Weighted clusters for the spin-1/2 Heisenberg model on the stacked Lieb lattice, J = (1, 1, 1)

Spins 1/2 sit on the infinite stacked Lieb lattice (identical layers directly above each other). Its 3D cell has three sites (A, B1, B2), and B1(0,1,0) is B1 shifted by (0,1,0) cells. Each cell's seven bonds form three symmetry classes:
class 1, J₁ = 1: A–B1, A–B1(0,1,0), A–B2, A–B2(1,0,0) (in a layer, making sheets)
class 2, J₂ = 1: A–A(0,0,1) (between layers, making chains)
class 3, J₃ = 1: B1–B1(0,0,1), B2–B2(0,0,1) (between layers, making chains)
H = Σ J Sᵢ·Sⱼ counts each bond once, with ħ = 1. Bound the ground-state energy per site, e.

Bounds are rounded outwards (lower ones down, upper ones up). Unless stated otherwise, gaps and percentages come from the printed numbers.

Let c₁, c₂, c₃ be the means of ⟨S·S⟩ over each class. Then e = (4/3)c₁ + (1/3)c₂ + (2/3)c₃. Adding angular momenta shows 2c₁ + 2c₃ ≥ −3/2 on a four-arm star (B1, A, A(0,−1,0), B1(0,0,1), B1(0,0,−1)) and 4c₁ + 2c₂ ≥ −2 on a six-arm star (A, B1, B2, A(0,0,1), A(0,0,−1), B1(0,1,0), B2(1,0,0)). Multiplying by 1/3 and 1/6 and summing gives e ≥ −0.8334.

Any state bounds e from above. These repeat a unit along the given cell vectors, perhaps with commuting or disjoint gates on top, so that interval arithmetic can evaluate them on the infinite lattice.
optimized unit | repeated by | e ≤
six unentangled spins | (1,0,0) (0,1,0) (0,0,2) | −0.5833
six spins with 14 commuting gates exp(−iθSᶻSᶻ), one a bond, in local axes | (1,0,0) (0,1,0) (0,0,2) | −0.7183
one 12-site cluster | (1,0,0) (0,1,2) (0,1,−2) | −0.6779
one 16-site and one 8-site cluster joined by six 4-site gates | (1,1,0) (1,−1,2) (1,−1,−2) | −0.7223

For Anderson's cluster bound, spread one cell's total couplings, 4 for c₁, 1 for c₂ and 2 for c₃, over the matching terms in a cluster, to make an operator W. Averaged over its symmetry copies, ⟨W⟩ = 3e in the ground state, so e ≥ λ/3 for its lowest eigenvalue λ. The weights can be tuned, and other terms added with weights that cancel over equivalent places, since neither changes that average. These are six of 48 clusters tried with tuned weights, each the best trade-off of bound and simplicity in its size range, except IV, picked as a weaker contrast:
I, a class-3 bond with four of its six neighbours: B1, B1(0,0,1), A(0,−1,0), A(0,−1,1), A, B1(0,0,−1)
II, A with five of its six neighbours and two further sites: A, B1, B2, B2(1,0,0), A(0,0,1), A(0,0,−1), B1(0,0,1), B1(0,0,−1)
III, a class-1 bond with its eight neighbours and one further site: A, B1, A(0,−1,0), B1(0,1,0), A(0,0,1), A(0,0,−1), B1(0,0,1), B1(0,0,−1), B1(0,−1,0), B2, B2(1,0,0)
IV, a class-2 bond with its ten neighbours: A, A(0,0,1), A(0,0,−1), A(0,0,2), B1, B2, B1(0,1,0), B1(0,0,1), B2(1,0,0), B2(0,0,1), B1(0,1,1), B2(1,0,1)
V, a class-1 bond with its eight neighbours and three further sites: A, B1, A(0,−1,0), B1(0,1,0), A(0,0,1), A(0,0,−1), B1(0,0,1), B1(0,0,−1), A(0,1,0), B2, B2(1,0,0), B1(0,1,1), B1(0,1,−1)
VI, a class-1 bond with its eight neighbours and five further sites: A, B1, A(0,−1,0), B1(0,1,0), A(0,0,1), A(0,0,−1), B1(0,0,1), B1(0,0,−1), A(0,1,0), B2, B2(1,0,0), A(0,−1,1), A(0,−1,−1), B1(0,1,1), B1(0,1,−1)

The table has certified lower bounds on e, with the number of free weights in brackets. The gap is from a row's best bound to the best trial state's energy, relative to that energy's magnitude, 0.7223.
cluster | sites | bonds by class | equal weights | tuned weights | added pair terms | added four-site terms | gap | seconds
I | 6 | 3+1+2 | −0.9567 | −0.9269 (3) | −0.9133 (7) | −0.9127 (16) | 26% | 0.1
II | 8 | 5+2+2 | −0.9365 | −0.8788 (2) | −0.8717 (4) | −0.8712 (7) | 21% | 0.3
III | 11 | 8+2+2 | −0.9077 | −0.8211 (5) | −0.8052 (14) | −0.8048 (67) | 11% | 4
IV | 12 | 8+3+4 | −0.8992 | −0.8981 (1) | −0.8889 (2) | −0.8879 (9) | 23% | 0.6
V | 13 | 10+2+4 | −0.8571 | −0.8125 (3) | −0.7996 (8) | −0.7987 (34) | 11% | 2
VI | 15 | 12+4+4 | −0.8728 | −0.8095 (9) | −0.7864 (34) | not run | 8.9% | 23
On VI, tuned weights close 42% of the gap from −0.8728 and added pair terms 15%. The 11 sites of III beat the 12 of IV by 0.0831.

Number the sites of V from 1 to 13. Each row's terms share its weight evenly.
for | terms | equal weight | mean in a ground state of that W | tuned weight
c₁ | 1–2, 1–4 | 0.8 | −0.246 | 2.1
c₁ | 1–10, 1–11 | 0.8 | −0.379 | 1.1
c₁ | 2–3, 4–9 | 0.8 | −0.395 | 0.7
c₁ | 5–7, 5–12, 6–8, 6–13 | 1.6 | −0.423 | 0.1
c₂ | 1–5, 1–6 | 1 | −0.304 | 1
c₃ | 2–7, 2–8, 4–12, 4–13 | 2 | −0.387 | 2
Equal weights let c₁ be −0.423 on 5–7 but −0.246 on the equivalent 1–2. Tuning gives these two terms the weights 0.025 and 1.1, and both means become −0.330 in a mixture of the tuned W's lowest states. For total Sᶻ = 1/2, 3/2, 5/2, 7/2, 9/2, W's lowest levels are −2.4375, −2.3858, −2.2905, −2.1287, −1.7088, and no other sector goes below the least of them. With these rounded weights, interval Cholesky factorization proves W ≥ −2.4375, so e ≥ −0.8125.

That optimum still tells apart operators that the lattice makes equivalent. Added terms equalize the sets (a) and (b) in turn.
set | added terms | mean just before its turn | weight
(a) | S·S on 2–4 | 0.169 | −0.705
(a) | S·S on 7–12, 8–13 | 0.215 | 0.536
(a) | S·S on 10–11 | 0.250 | 0.169
(b) | S·S on 1–7, 1–8, 1–12, 1–13 | 0.229 | −0.761
(b) | S·S on 2–5, 2–6, 4–5, 4–6 | 0.233 | −0.107
(b) | S·S on 3–7, 3–8, 9–12, 9–13 | 0.244 | 0.3
(b) | S·S on 5–10, 5–11, 6–10, 6–11 | 0.235 | 0.568
The six earlier weights are now 1.888, 1.218, 0.814, 0.08, 1, 2. With this rounding, W ≥ −2.3988, so e ≥ −0.7996, a gain of 0.0129. With unrounded weights, the two steps bring 87% and 13% of the gain.

The best lower bound is the table's entry for VI with added pair terms, whose certificate isn't printed. So −0.7864 ≤ e ≤ −0.7223, which is 0.1390 to 0.2031 below the unentangled state's −0.5833. Quantum Monte Carlo on 1080 sites at temperature 1/40 gives an uncertified −0.7377 ± 0.0001, 76% of the way from the lower bound to the upper.
uncertified mean | optimum of cluster VI | best trial state | difference × coefficient in e
c₁ | −0.3198 | −0.3009 | 0.0252
c₂ | −0.3105 | −0.2796 | 0.0103
c₃ | −0.3846 | −0.3419 | 0.0285
The last column adds up to 0.0640, which differs from cluster VI's gap of 0.0641 owing to rounding.

Retuning cluster V, without added terms, at other values of J₃ gives these bounds, beside its uncertified means:
J₃ | e ≥ | c₁ | c₂ | c₃
0.25 | −0.6215 | −0.35 | −0.27 | −0.35
0.5 | −0.6823 | −0.35 | −0.28 | −0.38
0.75 | −0.7463 | −0.34 | −0.30 | −0.39
1.25 | −0.8804 | −0.32 | −0.33 | −0.41
1.5 | −0.9497 | −0.31 | −0.34 | −0.42
2 | −1.0921 | −0.29 | −0.37 | −0.43
Used as a trial state at another J₃, the original ground state has energy e + ((2/3)c₃)(J₃ − 1), which can't be below that row's bound. Since e ≤ −0.7223, J₃ = 2 gives c₃ ≥ (−1.0921 + 0.7223)/(2/3) ≥ −0.555 and J₃ = 0.25 gives c₃ ≤ (−0.6215 + 0.7223)/(−0.5) ≤ −0.201.